Rabi model: seventh level of a sector

A doublet (σz = ±1, σ₊ = σ₋† = |↑⟩⟨↓|) couples to an untruncated oscillator a. In units of a's quantum,
H = a†a + 2.5σz + 0.8(a + a†)(σ₊ + σ₋).
Enclose the seventh-lowest eigenvalue E among the states that H connects to |0,↓⟩ (no quanta).

Bounds are rounded outwards (lower ones down, upper ones up). Gaps come from the printed numbers.

aσ₊ annihilates |0,↓⟩, and a†σ₊ and a†σ₋ alternately generate |0,↓⟩, |1,↑⟩, |2,↓⟩, |3,↑⟩, |4,↓⟩, …. In this chain d(n) = ⟨n|H|n⟩ and β(n) = ⟨n−1|H|n⟩², counting sites from 0.
|2j,↓⟩: d(2j) = 2j − 2.5, β(2j) = 0.64(2j).
|2j+1,↑⟩: d(2j+1) = (2j+1) + 2.5 = 2j + 3.5, β(2j+1) = 0.64(2j+1).
Thus d = −2.5, 3.5, −0.5, 5.5, 1.5, 7.5, 3.5, 9.5, … and β = 0, 0.64, 1.28, 1.92, 2.56, 3.2, 3.84, 4.48, ….

For any weight q > 0, a link can lower the energy by at most qψ(n)² + (β/q)ψ(n−1)², by a completed square. So H ≥ diag R, with R(n) = d(n) − q(n) − β(n+1)/q(n+1) and q(0) = 0. For the tail, q(2j) = 0.2(2j) and q(2j+1) = 0.5(2j+1) give
R(2j) = 2j − 2.5 − 0.2(2j) − 1.28 = 1.6j − 3.78,
R(2j+1) = 2j + 3.5 − 0.5(2j+1) − 3.2 = j − 0.2.
Beyond site 16, R(n) ≥ R(17) = 7.8 ≥ x = 5.586, so there the pivots of H − x, eliminated inwards by p(n) = d(n) − x − β(n+1)/p(n+1), are at least q(n). From q(17) = 8.5, rounding down:
p(16): 7.914 − 10.88/8.5 → 6.634
p(15): 11.914 − 10.24/6.634 → 10.37
p(14): 5.914 − 9.6/10.37 → 4.988
p(13): 9.914 − 8.96/4.988 → 8.117
p(12): 3.914 − 8.32/8.117 → 2.888
p(11): 7.914 − 7.68/2.888 → 5.254
p(10): 1.914 − 7.04/5.254 → 0.574
p(9): 5.914 − 6.4/0.574 → −5.236
p(8): −0.086 + 5.76/5.236 → 1.014
p(7): 3.914 − 5.12/1.014 → −1.136
p(6): −2.086 + 4.48/1.136 → 1.857
p(5): 1.914 − 3.84/1.857 → −0.154
p(4): −4.086 + 3.2/0.154 → 16.693
p(3): −0.086 − 2.56/16.693 → −0.24
p(2): −6.086 + 1.92/0.24 → 1.914
p(1): −2.086 − 1.28/1.914 → −2.755
p(0): −8.086 + 0.64/2.755 → −7.854
With six negative pivots, Sylvester's law of inertia allows at most six levels below x, so E ≥ 5.586.

Cutting the chain after site 16 can only raise each level (Ritz). At x = 5.588, rounding up:
p(16): 7.912 → 7.912
p(15): 11.912 − 10.24/7.912 → 10.618
p(14): 5.912 − 9.6/10.618 → 5.008
p(13): 9.912 − 8.96/5.008 → 8.123
p(12): 3.912 − 8.32/8.123 → 2.888
p(11): 7.912 − 7.68/2.888 → 5.253
p(10): 1.912 − 7.04/5.253 → 0.572
p(9): 5.912 − 6.4/0.572 → −5.276
p(8): −0.088 + 5.76/5.276 → 1.004
p(7): 3.912 − 5.12/1.004 → −1.187
p(6): −2.088 + 4.48/1.187 → 1.687
p(5): 1.912 − 3.84/1.687 → −0.364
p(4): −4.088 + 3.2/0.364 → 4.704
p(3): −0.088 − 2.56/4.704 → −0.632
p(2): −6.088 + 1.92/0.632 → −3.05
p(1): −2.088 + 1.28/3.05 → −1.668
p(0): −8.088 + 0.64/1.668 → −7.704
Seven are negative, so E < 5.588.

Likewise, with more digits and enough sites to converge, for levels 1 to 8:
level | uncoupled | lower | upper
1 | −2.5 | −2.6179 | −2.6178
2 | −0.5 | −1.1059 | −1.1058
3 | 1.5 | 0.5058 | 0.5059
4 | 3.5 | 2.1689 | 2.1690
5 | 3.5 | 3.8388 | 3.8389
6 | 5.5 | 3.8790 | 3.8791
7 | 5.5 | 5.5868 | 5.5869
8 | 7.5 | 6.2306 | 6.2307
Levels 5 and 6 stay at least 0.0401 apart.

Levels 6 to 8 have the mean spacing D ≈ 1.18. Each row is a separate certificate, whose pivots keep more digits than the worked ones.
last site kept | lower (pivots) | upper (chain cut there) | gap/D | time
6 | 2.62 (tail) | 8.74 | 5.2 | 3 ms
8 | 3.80 (tail) | 6.24 | 2.1 | 3 ms
10 | 4.80 (tail) | 6.23 | 1.2 | 3 ms
13 | 5.558 | 5.609 | 0.043 | 7 ms
17 | 5.586851 | 5.586876 | 2.1e-5 | 4 ms
20 | 5.5868677539 | 5.5868677609 | 5.9e-9 | 5 ms
(tail): set by the least R further out.

The uncertified eigenvector's largest weights are 52% on |10,↓⟩, 13% on |11,↑⟩ and 13% on |8,↓⟩, with ⟨a†a⟩ ≈ 10.0 and ⟨σz⟩ ≈ −0.576.